Building the Kantorovich potential of three electrons on 11 sites of a square lattice

A finite lattice model has three electrons, at most one per site. The sites are A (2,0), B (3,0), C (4,0), D (0,1), E (1,1), F (2,1), G (3,1), H (4,1), J (1,2), K (2,2), L (3,2):

      A B C
  D E F G H
    J K L

The screened pair energy 200 exp(−r/2)/r is rounded to w = 121, 70, 37, 29, 17, 15, 13, 9, 7, 6 at squared distances r² = 1, 2, 4, 5, 8, 9, 10, 13, 16, 17. The mean occupations are ρ = A 0.4, B 0.2, C 0.2, D 0.2, E 0.2, F 0.4, G 0.4, H 0.2, J 0.2, K 0.4, L 0.2. A plan is a mixture of configurations (lists of occupied sites) with these means, and V is the least mean repulsion of any plan. No quantum state with these occupations has less.

The pair energies are
    B   C  D   E   F   G   H   J   K   L
A 121  37 29  70 121  70  29  29  37  29
B     121 13  29  70 121  70  17  29  37
C          6  13  29  70 121   9  17  29
D            121  37  15   7  70  29  13
E                121  37  15 121  70  29
F                    121  37  70 121  70
G                        121  29  70 121
H                             13  29  70
J                                121  37
K                                    121

Given any potential u on the sites, call a configuration's repulsion minus its sum of u its net energy. If c is the lowest of the 165 net energies, averaging gives V ≥ c + Σ u_i ρ_i. Start from u = 0. The lowest configuration is CDL, so V ≥ c = 6 + 29 + 13 = 48.

If every lowest configuration has at most k electrons in a set S, but ρ(S) > k, raising u on S by δ gains δ(ρ(S) − k), until a fuller configuration ties. Each step scans many sets for an S with a large gain. It lists the configurations that are lowest, then one that ties with them soonest and its present net energy.
1. S = EFGJ has ρ = 1.2 but gets none from CDL. AHJ has 1 there, at 71, so δ = 23. Now u = (0, 0, 0, 0, 23, 23, 23, 0, 23, 0, 0), c = 48, V ≥ 75.6.
2. S = ABEFGK has ρ = 2 but gets at most 1 from AHJ, CDL, CEL. BDK has 2 there, at 71, so δ = 23. Now u = (23, 23, 0, 0, 46, 46, 46, 0, 23, 23, 0), c = 25, V ≥ 98.6.
3. S = AFGKL has ρ = 1.8 but gets 1 from AHJ, BDK, CEL. AGJ has 2 there, at 128 − 23 − 46 − 23 = 36, so δ = 11. Now u = (34, 23, 0, 0, 46, 57, 57, 0, 23, 34, 11), c = 14, V ≥ 107.4.
4. S = FGHKL has ρ = 1.6 but gets 1 from AGJ, AHJ, BDK, CEL. DGK has 2 there, at 114 − 57 − 34 = 23, so δ = 9. Now u = (34, 23, 0, 0, 46, 66, 66, 9, 23, 43, 20), c = 5, V ≥ 112.8.
5. S = BCFGHJKL has ρ = 2.2 but gets 2 from AGJ, AHJ, BDK, CEL, DGK. CFJ has 3 there, at 108 − 66 − 23 = 19, so δ = 14. Now u = (34, 37, 14, 0, 46, 80, 80, 23, 37, 57, 34), c = −23, V ≥ 115.6.
6. S = ABCFGKL has ρ = 2.2 but gets at most 2 from AGJ, AHJ, BDK, CEL, CFJ, CGJ, DGK. ACK has 3 there, at 91 − 34 − 14 − 57 = −14, so δ = 9. Now u = (43, 46, 23, 0, 46, 89, 89, 23, 37, 66, 43), c = −41, V ≥ 117.4.
7. S = BFGH has ρ = 1.2 but gets at most 1 from ACK, AGJ, BDK, CEL, CFJ, CGJ, DGK. DFH has 2 there, at 81 − 89 − 23 = −31, so δ = 10. Now u = (43, 56, 23, 0, 46, 99, 99, 33, 37, 66, 43), c = −51, V ≥ 119.4.
8. S = ABCFGKL has ρ = 2.2 but gets at most 2 from AGJ, BDK, CFJ, CGJ, DFH, DGK. ACK has 3 there, at 91 − 43 − 23 − 66 = −41, so δ = 10. Now u = (53, 66, 33, 0, 46, 109, 109, 33, 37, 76, 53), c = −71, V ≥ 121.4.
9. S = BFGH has ρ = 1.2 but gets at most 1 from ACK, AGJ, BDK, CFJ, CGJ, DGK. DFH has 2 there, at 81 − 109 − 33 = −61, so δ = 10. Now u = (53, 76, 33, 0, 46, 119, 119, 43, 37, 76, 53), c = −81, V ≥ 123.4.
10. S = AEFK has ρ = 1.4 but gets at most 1 from AGJ, BDK, CFJ, CGJ, DFH, DGK. AHK has 2 there, at 95 − 53 − 43 − 76 = −77, so δ = 4. Now u = (57, 76, 33, 0, 50, 123, 119, 43, 37, 80, 53), c = −85, V ≥ 125.
11. S = ABCFGKL has ρ = 2.2 but gets at most 2 from AGJ, AHK, BDK, CFJ, DFH, DGK. CFL has 3 there, at 128 − 33 − 123 − 53 = −81, so δ = 4. Now u = (61, 80, 37, 0, 50, 127, 123, 43, 37, 84, 57), c = −93, V ≥ 125.8.
12. S = BFGH has ρ = 1.2 but gets 1 from AGJ, AHK, BDK, CFJ, CFL, DGK. DFH has 2 there, at 81 − 127 − 43 = −89, so δ = 4. Now u = (61, 84, 37, 0, 50, 131, 127, 47, 37, 84, 57), c = −97, V ≥ 126.6.
13. S = ABCEFGK has ρ = 2.2 but gets at most 2 from AGJ, AHK, BDK, CFJ, CFL, DFH, DGK. AGK has 3 there, at 177 − 61 − 127 − 84 = −95, so δ = 2. Now u = (63, 86, 39, 0, 52, 133, 129, 47, 37, 86, 57), c = −101, V ≥ 127.
14. S = BFGH has ρ = 1.2 but gets 1 from AGJ, AGK, AHK, BDK, CFJ, CFL, DGK. BDF has 2 there, at 120 − 86 − 133 = −99, so δ = 2. Now u = (63, 88, 39, 0, 52, 135, 131, 49, 37, 86, 57), c = −103, V ≥ 127.4.
15. S = E has ρ = 0.2 but gets none from AGJ, AGK, AHK, BDF, BDK, BFJ, BFL, CFJ, CFL, DFH, DGK. BEL has 1 there, at 95 − 88 − 52 − 57 = −102, so δ = 1. Now u = (63, 88, 39, 0, 53, 135, 131, 49, 37, 86, 57), c = −103, V ≥ 127.6.

The lowest configurations can now be mixed into ρ, and such a plan attains the bound:
probability | configuration | repulsion | sum of u
0.4 | AGK | 70 + 37 + 70 = 177 | 280
0.2 | BEL | 29 + 37 + 29 = 95 | 198
0.2 | CFJ | 29 + 9 + 70 = 108 | 211
0.2 | DFH | 37 + 7 + 37 = 81 | 184
Hence V = 0.4·177 + 0.2·95 + 0.2·108 + 0.2·81 = 127.6, which is 133.88 below the mean field, Σ_{i<j} w_ij ρ_i ρ_j = 261.48. Relative to that 133.88, the gap was 59% initially, 11% after step 4, 4.6% after step 8, 0.75% after step 12 and 0.15% after step 14.

Since c doesn't depend on ρ, the same u is a tangent bound for every other density:
charge moved | tangent bound | exact | an optimal plan
0.2 from E to K | 127.6 + 0.2·33 = 134.2 | 134.2 | 0.2 AGK + 0.2 AHK + 0.2 BFJ + 0.2 CFL + 0.2 DGK
0.2 from H to B | 127.6 + 0.2·39 = 135.4 | 135.4 | 0.4 AGK + 0.2 BDF + 0.2 BEL + 0.2 CFJ
0.2 from J to H | 127.6 + 0.2·12 = 130 | 130 | 0.2 AGK + 0.2 AHK + 0.2 BFL + 0.2 CEG + 0.2 DFH
0.4 from F to J | 127.6 − 0.4·98 = 88.4 | 100.8 | 0.2 AGJ + 0.2 AHJ + 0.2 BJL + 0.2 CEK + 0.2 DGK